How a Zeeman field on C2 polarizes the rest of [NH₂CHCHCHCHCHNH₂]⁺

C₅H₉N₂⁺ is the planar all-trans zigzag NH₂–CH–CH–CH–CH–CH–NH₂, numbered 1 to 7 in that order. Its chain bonds lie in the yz plane at ±30° to +y, with the even atoms towards +z, and all its angles are 120°. Its bonds, and their symmetric copies, are N1–C2 = 1.33, C2–C3 = 1.40, C3–C4 = 1.40, N–H = 1.01 and C–H = 1.09 Å. Ĥ is the Coulomb Hamiltonian of 8 π electrons (44 more are frozen) in 7 orbitals: π₁² π₂² π₃² π₄² of Hartree–Fock (RHF) in cc-pVDZ, and the 3 virtual π combinations closest to the STO-3G space. Its rounded integrals define a finite-basis problem, not the continuum one. Energies are in Eh, with totals counted from E(RHF) = −303.284 Eh. The Fock levels are π₁ −0.687 (24% each on N1 and N7), π₂ −0.675 (31% each on N1 and N7), π₃ −0.568 (30% on C4), π₄ −0.436 (31% each on C3 and C5), π₅ −0.026 (33% on C4), π₆ 0.131 (29% each on C2 and C6) and π₇ 0.244 (31% on C4). Percentages are uncertified weights of orbitals on atoms and, below, of vectors in excitations i → a of the RHF determinant (only the largest are listed).

ψ is the lowest of 254 ¹A₁ states (in C₂v), with energy E₀. Let O_b be the π spin S_z on atom b, in Löwdin-orthogonalized projections of the valence STO-3G functions. Adding −εO_a to Ĥ, where a is C2, changes ⟨O_b⟩ by εR_b to first order. Bound R_b, first when b is N7. Bounds are rounded outwards. Widths are taken from the printed bounds; other table entries, intermediate steps and diagnostics use unrounded values.

As an exception, the self-response's ratio to the uncoupled one comes from the printed numbers. Its range is rounded outwards.

R_b = 2⟨f|K⁻¹|g⟩, where K = Ĥ − E₀, and f and g are O_aψ and O_bψ, both triplets. An untimed diagonalization, then verified, supplies ψ and the gap in K ⪰ Δ for each symmetry in which f has a part:
symmetry | states | lowest state | Δ | f consists of | ‖f‖ | ‖g‖ | ⟨f, g⟩
³A₁ | 288 | 71% π₃ → π₅ | 0.234 | 36% π₂ → π₆ and 31% π₁ → π₅ | 0.2631 | 0.2006 | −0.032
³B₂ | 300 | 94% π₄ → π₅ | 0.154 | 34% π₁ → π₆ and 31% π₂ → π₅ | 0.2664 | 0.205 | 0.0292

For any x and y, with residuals r = f − Kx and s = g − Ky, J = ⟨f, y⟩ + ⟨x, s⟩ is off by ⟨r|K⁻¹|s⟩. As ‖2K⁻¹ − 1/Δ‖ ≤ 1/Δ, R_b lies in 2J + (⟨r, s⟩ ± ‖r‖‖s‖)/Δ, summed over symmetries (Barnsley–Robinson). With x = y = 0 this is (−0.03201 ± 0.2631×0.2006)/0.234 + (0.02915 ± 0.2664×0.2050)/0.154 ≈ [−0.53, 0.64]. Taking x = f/ω, with f's mean excitation energy ω = 0.337 and 0.330, and y likewise, gives −0.0368 + (−0.002057 ± 0.07045×0.05346)/0.234 + (0.0005438 ± 0.08180×0.06642)/0.154 ≈ [−0.10, 0.01]. Later rows make J stationary in larger spaces: the span of O_cψ over all atoms c, or excitations of the determinant. Widths are relative to the uncertified R_b = −0.0610.
x and y | dimension | ms | 2J | centre shift | ± | R_b | relative width | R_a
x = y = 0 | 0 | 4 | 0 | 0.052 | 0.58 | [−0.53, 0.64] | 1920% | [0.00, 1.52]
x ∝ f, y ∝ g | 2 | 5 | −0.037 | −0.005 | 0.051 | [−0.10, 0.01] | 180% | [0.84, 0.98]
span of all O_cψ | 6 | 5 | −0.0583 | 0.0004 | 0.0295 | [−0.088, −0.028] | 98% | [0.875, 0.969]
singles | 12 | 8 | −0.044 | −0.009 | 0.301 | [−0.36, 0.25] | 1000% | [0.77, 1.47]
up to doubles | 96 | 7 | −0.049 | −0.008 | 0.278 | [−0.34, 0.23] | 934% | [0.80, 1.46]
up to triples | 312 | 8 | −0.0606 | −0.0007 | 0.0157 | [−0.077, −0.045] | 52% | [0.904, 0.940]
up to quadruples | 510 | 13 | −0.0608 | −0.0001 | 0.0064 | [−0.068, −0.054] | 23% | [0.907, 0.922]
up to quintuples | 582 | 14 | −0.0609855 | −0.0000016 | 0.0000148 | [−0.061002, −0.060972] | 0.049% | [0.908400, 0.908470]

Pooling the symmetries, with one gap and total norms, would make the doubles' interval 1.2 times as wide. The 6 vectors made from the correlated ψ give an interval 9.5 times narrower than the 96 excitations of the determinant.

For all atoms, beside the uncertified sum over uncoupled RHF orbitals:
b | bonds from C2 | ⟨f, g⟩ | uncoupled | x ∝ f, y ∝ g | span of all O_cψ | up to quintuples | first of all the trial spaces to fix the sign
C2 | 0 | 0.1402 | 0.331 | [0.84, 0.98] | [0.875, 0.969] | [0.908400, 0.908470] | x ∝ f, y ∝ g
N1 | 1 | −0.0612 | −0.113 | [−0.37, −0.26] | [−0.326, −0.266] | [−0.292213, −0.292183] | x ∝ f, y ∝ g
C3 | 1 | −0.0664 | −0.137 | [−0.48, −0.35] | [−0.459, −0.363] | [−0.407045, −0.406990] | x ∝ f, y ∝ g
C4 | 2 | −0.0001 | −0.024 | [−0.033, 0.049] | [−0.032, 0.042] | [0.007869, 0.007889] | up to quadruples
C5 | 3 | −0.0079 | −0.028 | [−0.16, −0.04] | [−0.156, −0.060] | [−0.112917, −0.112861] | x ∝ f, y ∝ g
C6 | 4 | −0.0017 | −0.016 | [−0.11, 0.03] | [−0.101, −0.007] | [−0.043257, −0.043188] | span of all O_cψ
N7 | 5 | −0.0029 | −0.012 | [−0.10, 0.01] | [−0.088, −0.028] | [−0.061002, −0.060972] | span of all O_cψ

Alternation of the sign with the number of bonds provably fails at C6. The uncoupled estimate has the wrong sign at C4. By the best bounds on R_a, the self-response is 2.74 to 2.75 times the uncoupled one.